Two qubits with Heisenberg exchange, and one mode with anisotropic coupling

With Pauli matrices X, Y, Z and an untruncated oscillator a, in units of a's quantum,
H = −0.25(X₁X₂ + Y₁Y₂ + Z₁Z₂) + a†a + [(0.6X₁ + 0.3iY₁)a† + h.c.].
Bound the ground energy E from below, by sums of squares and by constraints on the ground state's moments.

Bounds are rounded outwards (lower ones down, upper ones up). Gaps and percentages come from the printed numbers, unless stated otherwise.

H is real and commutes with Z₁Z₂(−1)^(a†a). A Ritz state with up to 8 quanta gives E ≤ −0.73675222, which is S ≈ 0.487 below the uncoupled level at −0.250. Dropping the square A†A with A = 0.6X₁ + 0.3iY₁ + a leaves −0.45 + 0.36Z₁ − 0.25(X₁X₂ + Y₁Y₂ + Z₁Z₂), so E ≥ −1.0600, a gap of 0.66 S.

Any other squares A†A may be dropped too, if what remains acts on the qubits alone. Letting A combine a, a† and qubit operators of the same symmetry gives −0.7919, closing 83% of that gap. Further terms in A, the best pair first, with the runners-up in brackets:
Z₁a and Z₁a†: −0.7423, 98% closed (in their place, the pair with Z₁Z₂a would reach about −0.7582 and that with Y₁Y₂a −0.7789).
X₁X₂a and X₁X₂a†: −0.73749, 99.8% closed (in their place, the pair with iY₁X₂a would reach about −0.73749 and that with Z₂a −0.73953).

Pruned and rounded, such a certificate is H = R + Σ Qᵢⱼvᵢ†vⱼ, with Q positive semidefinite and given by its lower triangle:
v = (X₁, iY₁, X₂, iY₁Z₂, iZ₁Y₂, a, a†, Z₁a, Z₁a†),
Q = [0.22; −0.026, 0.307; −0.084, 0.028, 0.055; 0.103, −0.009, −0.044, 0.05; −0.083, 0.044, 0.032, −0.038, 0.037; 0.097, 0.126, 0.036, 0.031, −0.029, 0.315; 0.063, −0.059, −0.036, 0.031, −0.029, −0.022, 0.032; 0.043, 0.378, −0.043, 0.036, 0.032, 0.035, −0.033, 0.611; −0.072, 0.062, 0.043, −0.036, 0.032, 0.033, −0.035, 0.022, 0.042].
Expanding reproduces H's terms with oscillators, for example:
X₁a: 0.097 + 0.063 + 0.378 + 0.062 = 0.6
iY₁a: −0.043 − 0.072 − 0.126 − 0.059 = −0.3
a†a: 0.315 + 0.032 + 0.611 + 0.042 = 1
X₂a: 0.036 − 0.036 = 0
iY₂a: −0.032 + 0.032 = 0
X₁Z₂a: 0.036 − 0.036 = 0
iY₁Z₂a: −0.031 + 0.031 = 0
Z₁X₂a: −0.043 + 0.043 = 0
iZ₁Y₂a: 0.029 − 0.029 = 0
a²: −0.022 + 0.022 = 0
What remains is R = −0.743 + 0.018(Z₁ + Z₂) − 0.006X₁X₂ + 0.004Y₁Y₂ + 0.02Z₁Z₂, whose lowest eigenvalue gives E ≥ −0.765. This short version closes 91% of the first gap.

Allowing every A that is linear in the oscillator is the same as minimizing ⟨H⟩ over moments of degree 2 with all ⟨A†A⟩ ≥ 0, and gives −0.736767. An eigenstate also has ⟨[H, O]⟩ = 0, which that optimum violates. For example, with shares from unrounded bounds:
[H, Z₂a²] = −1.2X₁Z₂a − 0.6iY₁Z₂a − 2Z₂a² + 0.5i(X₁Y₂a² − Y₁X₂a²) has the mean 4.9e-4. Imposed alone, it closes under 1% of what is left.
[H, X₁a] = −0.6 + 0.3Z₁ − X₁a − 0.5i(Y₁Z₂a − Z₁Y₂a) − 0.6(Z₁a² − Z₁a†a) has the mean 2.5e-4. Imposed alone, it closes under 1% of what is left.
[H, iY₁a] = 0.3 − 0.6Z₁ − iY₁a − 0.5(X₁Z₂a − Z₁X₂a) − 1.2(Z₁a² + Z₁a†a) has the mean 2.1e-4. Imposed alone, it closes under 1% of what is left.
A ground state has ⟨O†[H, O]⟩ ≥ 0 as well, since O cannot lower its energy. One case limits the fourth moment:
O = a²: ⟨1.2X₁a†²a + 0.6iY₁a†²a + 2a†²a²⟩ ≤ 0.

In the table O runs over the products whose commutator fits the degree, and ⟨Oᵢ†[H, Oⱼ]⟩ is a positive matrix.
constraints | moments | lower bound | gap/S | time
degree 2: squares | 27 | −0.736767 | 3.0e-5 | 20 ms
and [H, O] | 27 | −0.7367574 | 1.1e-5 | 20 ms
and O†[H, O] | 27 | −0.7367556 | 6.9e-6 | 50 ms
degree 4: squares alone | 65 | −0.736767 | 3.0e-5 | 40 ms
and O†[H, O] for O = a² | 65 | −0.73675257 | 7.2e-7 | 40 ms
and [H, O] | 65 | −0.73675229 | 1.4e-7 | 50 ms
and O†[H, O] | 65 | −0.73675225* | 6.2e-8 | 0.1 s
*Proved, but the solver was too inaccurate to tell whether these constraints give more.
Squares of degree 4 alone gain nothing, as their quartic terms cannot cancel. The solver's residuals are bounded with the ground state's ‖aᵏψ‖ ≤ 0.9ᵏ, which follows from taking those powers for O. Maximizing ⟨H⟩ under the last row's constraints gives E ≤ −0.7367522 with no trial state.

With ⟨H⟩ held below the Ritz bound, the sixth row encloses these moments of the equal mixture of ground states:
moment | first row's optimum (uncertified) | proved
⟨X₁X₂⟩ | 0.423 | [0.4225, 0.4226]
⟨Y₁Y₂⟩ | −0.047 | [−0.0471, −0.0470]
⟨Z₁Z₂⟩ | 0.496 | [0.4967, 0.4968]
⟨X₁a⟩ | −0.524 | [−0.5235, −0.5234]
⟨iY₁a⟩ | 0.325 | [0.3245, 0.3246]
⟨a²⟩ | 0.217 | [0.2167, 0.2168]
⟨a†a⟩ | 0.304 | [0.3042, 0.3043]